Certified bond orders and spin densities of a star with 5 arms in the Hubbard model

The six sites have one orbital each, and the five bonds are 1–2, 1–3, 1–4, 1–5 and 1–6. The Hamiltonian is H = −t Σ hᵢⱼ + U Σ nᵢ↑nᵢ↓, where hᵢⱼ = Σσ (c†ᵢσ cⱼσ + h.c.) hops along a bond. Here t = 1 and U = 4, so energies are in units of t.

Consider the lowest state of this finite lattice model with three electrons and total spin S = Sᶻ = 1/2, or the equal mixture if there are several. We bound its expectation values of six local operators X, such as h₁₂, Sᶻ₂, n₂↑n₂↓ and S₁·S₂. A bond's order is ⟨hᵢⱼ⟩/2.

Bounds are rounded outwards (lower ones down, upper ones up). Ratios and percentages come from the printed numbers.

The one-electron levels are ±2.236 and 0 (four times), so three free electrons leave an open shell, with one in the four orbitals at 0. A numerical eigenvector of spin 1/2 over 90 determinants shows that the lowest doublet has ⟨H⟩ ≤ −3.5292, against −3.2266 for the best determinant found, a correlation energy of 0.3026. So that doublet's ⟨X⟩ lies between the least and greatest values over all moments that obey its ceiling on ⟨H⟩, make ⟨A†B⟩ a positive semidefinite matrix, and have ⟨A†Z⟩ = 0 for Z = Σnᵢ − 3 and the total Sᶻ − 1/2 and S⁺. Operators that lead to an impossible sector are set to annihilate the state. They are also invariant under the 120 permutations of the sites that preserve H. A and B run over 1, cᵢσ, nᵢ, nᵢ↑nᵢ↓, cᵢ↑cᵢ↓ and the spins Sᵢ and the families below, together with adjoints, spin-rotated images and i ↔ j.

level | added | moments | ⟨H⟩ ≥ | room under the ceiling | room/correlation energy | seconds for all X
1 | nᵢ↓cᵢ↑ on the 6 sites | 39 | −3.6152 | 0.0860 | 28% | 0.5
2 | Sᶻᵢcⱼ↑ + S⁻ᵢcⱼ↓ on the 5 bonds; Sᶻᵢcₖ↑ + S⁻ᵢcₖ↓ on the 10 pairs i, k two bonds apart | 76 | −3.5416 | 0.0124 | 4.1% | 1.5
3 | nᵢcⱼ↑ on the 5 bonds; c†ᵢσ cⱼσ′ and cᵢσ cⱼσ′ on the 5 bonds; c†ⱼ↓cᵢ↑cᵢ↓ on the 5 bonds | 111 | −3.5295 | 0.0003 | 0.099% | 3.1
4 | stationarity conditions, ⟨[H, A†B]⟩ = 0, true of any eigenstate, for A and B of the form cᵢ↑ or nᵢ↓cᵢ↑ | 111 | −3.5295 | 0.0003 | 0.099% | 2.6

Each end of each interval on ⟨X⟩ has its own verified certificate.

X | level 1 | level 2 | level 3 | level 4 | symmetry-averaged trial state
h₁₂ | [0.728, 0.853] | [0.785, 0.831] | [0.8044, 0.8113] | [0.8077, 0.8080] | 0.8078
Sᶻ₁ | [−0.11, 0.13] | [−0.026, 0.029] | [−0.0054, 0.0025] | [−0.0020, −0.0015] | −0.0016
Sᶻ₂ | [0.074, 0.122] | [0.094, 0.106] | [0.0995, 0.1011] | [0.1003, 0.1004] | 0.1003
n₁↑n₁↓ | [0.013, 0.152] | [0.070, 0.117] | [0.0905, 0.0976] | [0.0940, 0.0942] | 0.0940
n₂↑n₂↓ | [0.000, 0.015] | [0.004, 0.011] | [0.0062, 0.0072] | [0.0066, 0.0068] | 0.0067
S₁·S₂ | [−0.126, −0.047] | [−0.097, −0.075] | [−0.0870, −0.0839] | [−0.0857, −0.0854] | −0.0855

A worse trial state raises the ceiling. At level 3 the interval for h₁₂ then grows like this:

ceiling raised by | room | interval | width/√room
0 | 0.0003 | [0.8044, 0.8113] | 0.40
0.0003 | 0.0006 | [0.8028, 0.8127] | 0.40
0.0008 | 0.0011 | [0.8010, 0.8145] | 0.41
0.004 | 0.0043 | [0.7940, 0.8208] | 0.41

From the first row to the third, the width goes as the room to the power 0.52, near the ½ expected if the least energy at fixed ⟨X⟩ is quadratic in ⟨X⟩.